The equation of state of the Hubbard model on the kagome strip

Spin-½ electrons move on an infinite one-dimensional lattice with sites A, B, C, D and E in each cell. Each cell's bonds, with the far end's cell offset in brackets, are of three types:
  α (spokes): A–B, A–C, A–D, A–E, with t = 1
  β (edges): B–D, C–E, with t = 0.5
  γ (edges): D–B(1), E–C(1), with t = 0.5
Coordination numbers are 4 for A, and 3 for B, C, D and E.

  H = −Σ_bonds t T_ij + Σ_sites U d_i,

with T_ij = Σ_σ (c†_iσ c_jσ + h.c.), n_i = n_i↑ + n_i↓ and d_i = n_i↑ n_i↓. Here U = 6. Let e(n) be the ground-state energy per site at n electrons per site. What do bounds on it prove about the chemical potential, the charge gap at n = 6/5 and phase separation?

Bounds are rounded outwards (lower ones down, upper ones up), and a tiny safety margin can shift even round values. Percentages come from the printed numbers.

Lower bounds come from Anderson's argument. In a symmetry-averaged state equivalent terms have equal means, so one cell of H − μ Σ n_i has the same mean as any cluster operator h with the same total coefficient for each type of term. That mean is at least the lowest level of h over all particle numbers. The equivalent sites are B ~ C ~ D ~ E. The coefficients are optimized on the sites A0 B0 D0 B1, and then on D0 E0 A1 B1 C1 D1 E1 B2, there with T_ij and S_i·S_j allowed on further pairs (S_i the spin at i), in 34 s a point. Sites are named by position, so B1 is site B of cell 1. Upper bounds are from matrix-product states of bond dimension up to 56. The gap between the two is given relative to the energy that the upper bound gains over uncorrelated sites, filled at random so as to minimize just the on-site terms.

At n = 6/5, with sites numbered from 1 as listed, the coefficients on four sites, at μ = 5.27, round to
  h = −1.76 T_12 − 2.24 T_13 − T_23 − T_34 + 6 d_1 + 5.46 d_2 + 14.34 d_3 + 4.2 d_4 − 5.27 n_1 − 4.86 n_2 − 12.61 n_3 − 3.61 n_4.
With 0, 1, 2, … electrons the lowest levels are about 0.00, −13.58, −21.71, −25.84, −29.407, −29.415, −28.47, −26.45, −22.70. The proved minimum gives e ≥ [−29.4151 + 5.27 × 6]/5 ≥ 0.4409. A separate certificate, not shown, has less rounded coefficients, and its own minimum over all particle numbers gives 0.4413.

The table's other lower bounds, including all those on 8 sites, come from separate certificates that are not shown. Unless stated otherwise, what follows uses the better lower bound in each row. Each certificate holds at every density, as a line of slope μ below e(n).
n | lower bound, 4 sites | lower bound, 8 sites | upper bound | uncorrelated sites | gap | the better bound's line
1/5 | −0.5125 | −0.4880 | −0.4719 | 0 | 3.4% | −0.0726 − 2.077n
2/5 | −0.8799 | −0.7715 | −0.7555 | 0 | 2.1% | −0.5467 − 0.562n
3/5 | −1.0605 | −0.8408 | −0.8081 | 0 | 4.0% | −0.8024 − 0.064n
4/5 | −0.9081 | −0.7330 | −0.7043 | 0 | 4.1% | −1.661 + 1.16n
1 | −0.5386 | −0.3620 | −0.3434 | 0 | 5.4% | −3.617 + 3.255n
6/5 | 0.4413 | 0.5443 | 0.5713 | 1.2000 | 4.3% | −5.9105 + 5.379n
7/5 | 1.6372 | 1.7200 | 1.7614 | 2.4000 | 6.5% | −7.0132 + 6.238n
8/5 | 2.9583 | 3.0175 | 3.0372 | 3.6000 | 3.5% | −7.8497 + 6.792n
9/5 | 4.3999 | 4.4230 | 4.4312 | 4.8000 | 2.2% | −8.924 + 7.415n
Exactly, e(0) = 0 and e(2) = 6.

Since e is convex, its slopes on either side of n lie between those of any chords to a lower and a higher density. The best chords give:
  n = 1/5: μ ≥ (−0.4880 − 0)/0.2 ≥ −2.44 and μ ≤ (−0.7555 + 0.4880)/0.2 ≤ −1.33
  n = 2/5: μ ≥ (−0.7715 + 0.4719)/0.2 ≥ −1.50 and μ ≤ (−0.8081 + 0.7715)/0.2 ≤ −0.18
  n = 3/5: μ ≥ (−0.8408 + 0.7555)/0.2 ≥ −0.43 and μ ≤ (−0.7043 + 0.8408)/0.2 ≤ 0.69
  n = 4/5: μ ≥ (−0.7330 + 0.8081)/0.2 ≥ 0.37 and μ ≤ (−0.3434 + 0.7330)/0.2 ≤ 1.95
  n = 1: μ ≥ (−0.3620 + 0.7043)/0.2 ≥ 1.71 and μ ≤ (0.5713 + 0.3620)/0.2 ≤ 4.67
  n = 6/5: μ ≥ (0.5443 + 0.3434)/0.2 ≥ 4.43 and μ ≤ (1.7614 − 0.5443)/0.2 ≤ 6.09
  n = 7/5: μ ≥ (1.7200 − 0.5713)/0.2 ≥ 5.74 and μ ≤ (3.0372 − 1.7200)/0.2 ≤ 6.59
  n = 8/5: μ ≥ (3.0175 − 1.7614)/0.2 ≥ 6.28 and μ ≤ (4.4312 − 3.0175)/0.2 ≤ 7.07
  n = 9/5: μ ≥ (4.4230 − 3.0372)/0.2 ≥ 6.92 and μ ≤ (6 − 4.4230)/0.2 ≤ 7.89
The charge gap at n = 6/5, the jump of the slope, is at most 6.09 − 4.43 = 1.66. Chords cannot show that it is positive.

If two densities coexist, e is linear between them. That rules out these pairs, and any that enclose them:
  0 and 2/5: mixed with weights 1/2 and 1/2, they have energy at least −0.3858, but e(1/5) ≤ −0.4719;
  1/5 and 3/5: mixed with weights 1/2 and 1/2, they have energy at least −0.6644, but e(2/5) ≤ −0.7555;
  2/5 and 4/5: mixed with weights 1/2 and 1/2, they have energy at least −0.7523, but e(3/5) ≤ −0.8081;
  3/5 and 1: mixed with weights 1/2 and 1/2, they have energy at least −0.6014, but e(4/5) ≤ −0.7043;
  4/5 and 6/5: mixed with weights 1/2 and 1/2, they have energy at least −0.0944, but e(1) ≤ −0.3434;
  1 and 7/5: mixed with weights 1/2 and 1/2, they have energy at least 0.6790, but e(6/5) ≤ 0.5713;
  6/5 and 8/5: mixed with weights 1/2 and 1/2, they have energy at least 1.7809, but e(7/5) ≤ 1.7614;
  7/5 and 9/5: mixed with weights 1/2 and 1/2, they have energy at least 3.0715, but e(8/5) ≤ 3.0372;
  8/5 and 2: mixed with weights 1/2 and 1/2, they have energy at least 4.5087, but e(9/5) ≤ 4.4312.

At a given μ the density minimizes e − μn. A line a + sn and a trial value Φ of e − μn then require a + (s − μ)n ≤ Φ.
  At μ = 0 the state with n = 3/5 reaches −0.8081, so n ≥ (−0.8081 + 0.5467)/(−0.562) ≥ 0.46 and n ≤ (−0.8081 + 1.6610)/1.16 ≤ 0.74.
  At μ = 1.5 the state with n = 4/5 reaches −1.9043, so n ≥ (−1.9043 + 1.6610)/(1.16 − 1.5) ≥ 0.71 and n ≤ (−1.9043 + 3.6170)/(3.255 − 1.5) ≤ 0.98.
  At μ = 3.5 the state with n = 1 reaches −3.8434, so n ≥ (−3.8434 + 1.6610)/(1.16 − 3.5) ≥ 0.93 and n ≤ (−3.8434 + 5.9105)/(5.379 − 3.5) ≤ 1.11.
  At μ = 5.5 the state with n = 6/5 reaches −6.0287, so n ≥ (−6.0287 + 3.6170)/(3.255 − 5.5) ≥ 1.07 and n ≤ (−6.0287 + 7.0132)/(6.238 − 5.5) ≤ 1.34.